The lowest band of a two-dimensional electron in a reversing magnetic field

H = −∂²/∂x² + (−i∂/∂y − A(x))² + V(x) acts in the continuum plane. The field B = A′ is 1 for x < 0, −2 for 0 < x < 1.5 and 1 for x > 1.5, and A(0) = 0. V is 0.5 for 0 < x < 1.5, and otherwise 0. Enclose E, the bottom of the spectrum.

Bounds are rounded outwards (lower ones down, upper ones up), and the least values of G and the parabolas' minima are rounded down. Gaps come from the printed numbers.

Here A = x, −2x and x − 4.5 in turn. For ψ = e^(iky)f(x), the potential for f is (A − k)² + V, with lowest level E(k). The commutator of the two velocities gives H ≥ −B + V ≥ −1. Keeping some kinetic energy, H ≥ −0.91∂²/∂x² + 0.3B + V, a potential with steps 0.3, −0.1 and 0.3 whose spectrum starts above 0.224.

From above, take f = 5x − x² on 0 < x < 5, and 0 elsewhere.
x | ∫f² | ∫f′² | ∫Af² | ∫A²f²
0 to 1.5 | 1359/80 | 39/2 | −2349/64 | 19197/224
1.5 to 5 | 20923/240 | 133/6 | −288463/1920 | 148519/480
The best k is ⟨A⟩ ≈ −1.79467, with energy 0.4000 + 3.7931 − 3.2208 + 0.0815 (the last from V), so E ≤ 1.054.

At k = −1.9, for any continuous F, expanding ∫(f′ + Ff)² ≥ 0 bounds E(k) by the least of G = F′ − F² + (A + 1.9)² + V.
x | F | G | least
below −2 | 1.26 + 0.8x | 2.8224 + 1.784x + 0.36x² | 0.612
−2 to −1.5 | 1.1 + 0.72x | 3.12 + 2.216x + 0.4816x² | 0.614
−1.5 to −1 | 0.74 + 0.48x | 3.5424 + 3.0896x + 0.7696x² | 0.639
−1 to −0.5 | 0.14 − 0.12x | 3.4704 + 3.8336x + 0.9856x² | 0.622
−0.5 to 0 | −0.44 − 1.28x | 2.1364 + 2.6736x − 0.6384x² | 0.640
0 to 0.5 | −0.44 − 0.32x | 3.5964 − 7.8816x + 3.8976x² | 0.630
0.5 to 1 | −0.78 + 0.36x | 3.8616 − 7.0384x + 3.8704x² | 0.661
1 to 1.5 | −0.7 + 0.28x | 3.9 − 7.208x + 3.9216x² | 0.613
1.5 to 2 | −0.7 + 0.28x | 6.55 − 4.808x + 0.9216x² | 0.620
2 to 2.5 | −1.42 + 0.64x | 5.3836 − 3.3824x + 0.5904x² | 0.617
2.5 to 3 | −1.82 + 0.8x | 4.2476 − 2.288x + 0.36x² | 0.623
3 to 3.5 | −1.82 + 0.8x | 4.2476 − 2.288x + 0.36x² | 0.612
3.5 to 4 | −1.82 + 0.8x | 4.2476 − 2.288x + 0.36x² | 0.649
above 4 | −2.62 + x | 0.8956 + 0.04x | 1.055
So E(−1.9) ≥ 0.612, against an uncertified estimate of 0.860.

Outside −5.5 ≤ k ≤ 2.5, |A − k| ≥ 2.5 for 0 ≤ x ≤ 1.5. Any zero of A − k then has 2.5 magnetic lengths of uniform field on each side. Cut out with Neumann ends, that oscillator starts above 0.98|B|, and the potential is higher everywhere else, so E(k) ≥ 0.98. In between, E(k) − k² is a minimum of functions linear in k, so it's concave and lies above its chords. Fine step potentials bound E(k) at each node:
k | E(k) ≥ | parabola below E back to the last node (rounded) | its minimum
−5.5 | 0.999 | – | –
−4.6 | 0.999 | k² + 10.1000k + 26.2990 | 0.796 at −5.05
−3.7 | 0.999 | k² + 8.3000k + 18.0190 | 0.796 at −4.15
−3.2 | 0.999 | k² + 6.9000k + 12.8390 | 0.936 at −3.45
−2.8 | 0.999 | k² + 6.0000k + 9.9590 | 0.959 at −3.00
−2.3 | 0.921 | k² + 4.9440k + 7.0022 | 0.891 at −2.47
−2 | 0.863 | k² + 4.1067k + 5.0763 | 0.860 at −2.05
−1.5 | 0.866 | k² + 3.5060k + 3.8750 | 0.801 at −1.75
−1 | 0.863 | k² + 2.4940k + 2.3570 | 0.801 at −1.25
−0.6 | 0.959 | k² + 1.8400k + 1.7030 | 0.856 at −0.92
0 | 0.999 | k² + 0.6667k + 0.9990 | 0.887 at −0.33
0.6 | 0.999 | k² − 0.6000k + 0.9990 | 0.909 at 0.30
1.2 | 0.999 | k² − 1.8000k + 1.7190 | 0.909 at 0.90
1.8 | 0.999 | k² − 3.0000k + 3.1590 | 0.909 at 1.50
2.5 | 0.999 | k² − 4.3000k + 5.4990 | 0.876 at 2.15
The weakest stretch, −5.5 to −4.6, gives E ≥ 0.796.

Finite elements at k = −1.868 give E ≤ 0.86003. Adding nodes where the bound is weakest, with each E(k) bounded to five places:
nodes | weakest k | lower | gap/max abs(B) | seconds
2 | −1.50 | −16 | 8.4 | 1
4 | −3.73 | −2.2 | 1.5 | 2
7 | −4.60 | 0.18 | 0.34 | 2
11 | 0.60 | 0.63 | 0.12 | 3
16 | −4.15 | 0.797 | 0.032 | 5
22 | −1.11 | 0.8522 | 0.0039 | 6
30 | −1.59 | 0.85921 | 4.1e-4 | 9
36 | −1.86 | 0.85986 | 8.5e-5 | 11
With 36 nodes, the parabolas stay above the unrounded upper bound outside [−1.93, −1.83] and [−1.17, −1.07], so any minimizing k lies there.

At k = −1.868, ⟨x⟩ ≈ 1.78, ⟨(A − k)²⟩ ≈ 0.471 and E″ ≈ 0.36, and the regions hold 0.1371, 0.1535 and 0.7094 of the state (uncertified). The band dips at least 0.139 below the bulk Landau level 1.